The saturation field of a Heisenberg magnet on an infinite decorated chain of three sites per cell

Site i has spin sᵢ and spin vector Sᵢ (ħ = 1). H is the sum of h over all shifts of the site numbers by multiples of 3. When −BΣᵢ Sᵢᶻ is added, the fully polarized state is a ground state exactly when B ≥ B*. Enclose B* for
  (a) h = S₁·S₂ + S₁·S₃ + S₂·S₅ + S₃·S₄, with all spins 3/2
  (b) h = 2S₁·S₂ + 2S₁·S₃ + 3S₂·S₅ + 2S₃·S₄, with spin 1 on site 1; 1/2 on sites 2 and 3
  (c) h = S₁·S₂ + S₁·S₃ + 2S₂·S₅ + S₃·S₄, with all spins 1/2

Bounds are rounded outwards (lower ones down, upper ones up). Percentages come from the rounded numbers as printed.

(a) Put nᵢ = sᵢ − Sᵢᶻ ≥ 0 and let J be the couplings. Counted from the polarized state, the energy is Σ Jnᵢnⱼ + Σ (B − Σⱼ Jsⱼ)nᵢ plus the transverse exchange. With |A|² = A†A, that exchange is the cross part of W/2, where
  W = (1/26)|2S₁⁺ + S₂⁺|² + (2/13)|3S₁⁺ + 2S₂⁺|² + (2/13)|S₁⁺ + 2S₃⁺|² + (3/26)|2S₁⁺ + 3S₃⁺|² + |S₂⁺ + S₅⁺|² + (1/2)|2S₃⁺ + S₄⁺|² + translates.
The rest of W is Σ κᵢSᵢ⁻Sᵢ⁺, and Sᵢ⁻Sᵢ⁺ = nᵢ(2sᵢ + 1 − nᵢ) ≤ 2sᵢnᵢ. Both W and Σ Jnᵢnⱼ are nonnegative and can be dropped. So no number of flips lowers the energy once B ≥ Σⱼ Jsⱼ + κᵢsᵢ at every site:
site | Σⱼ Jsⱼ | κᵢ | field
1 | 9/2 | 2/13 + 18/13 + 2/13 + 6/13 + 1/2 = 69/26 | 441/52
2 | 9/2 | 1/26 + 8/13 + 1 + 1 = 69/26 | 441/52
3 | 3 | 8/13 + 27/26 + 2 = 95/26 | 441/52
So B* ≤ 441/52.

One magnon, made by Σ uᵢSᵢ⁻, lowers the energy if B < Σ Jsᵢsⱼ(uᵢ − uⱼ)²/Σ sᵢuᵢ². With u = (−2, 5, 0), changing sign from cell to cell,
  B* ≥ [(9/4)·7² + (9/2)·2² + (9/4)·10²]/[(3/2)·2² + (3/2)·5²] = 471/58 ≥ 8.1206.

Hence 8.1206 ≤ B* ≤ 8.4808, a gap of 4.4% of the lower bound.

(b) Now
  W = (8/11)|2S₁⁺ + S₂⁺|² + (1/11)|3S₁⁺ + 2S₂⁺|² + |S₁⁺ + 2S₃⁺|² + 3|S₂⁺ + S₅⁺|² + (5/11)|2S₃⁺ + S₄⁺|² + (4/11)|3S₃⁺ + S₄⁺|² + translates.
It is enough that B reach these fields:
site | Σⱼ Jsⱼ | κᵢ | field
1 | 3 | 32/11 + 9/11 + 1 + 5/11 + 4/11 = 61/11 | 94/11
2 | 5 | 8/11 + 4/11 + 3 + 3 = 78/11 | 94/11
3 | 4 | 4 + 20/11 + 36/11 = 100/11 | 94/11
So B* ≤ 94/11.

With u = (−1, 5, 0), changing sign from cell to cell,
  B* ≥ [6² + 2·1² + (3/4)·10²]/[1² + (1/2)·5²] = 226/27 ≥ 8.3703.

Hence 8.3703 ≤ B* ≤ 8.5455, a gap of 2.1% of the lower bound.

(c) Now
  W = (1/4)|4S₁⁺ + S₂⁺|² + |S₁⁺ + S₃⁺|² + 2|S₂⁺ + S₅⁺|² + |S₃⁺ + S₄⁺|² + translates.
It is enough that B reach these fields:
site | Σⱼ Jsⱼ | κᵢ | field
1 | 3/2 | 4 + 1 + 1 = 6 | 9/2
2 | 5/2 | 1/4 + 2 + 2 = 17/4 | 37/8
3 | 1 | 1 + 1 = 2 | 2
So B* ≤ 37/8.

With u = (−1, 5, 0), changing sign from cell to cell,
  B* ≥ [(1/4)·6² + (1/2)·1² + (1/2)·10²]/[(1/2)·1² + (1/2)·5²] = 119/26 ≥ 4.5769.

Hence 4.5769 ≤ B* ≤ 4.625, a gap of 1.1% of the lower bound.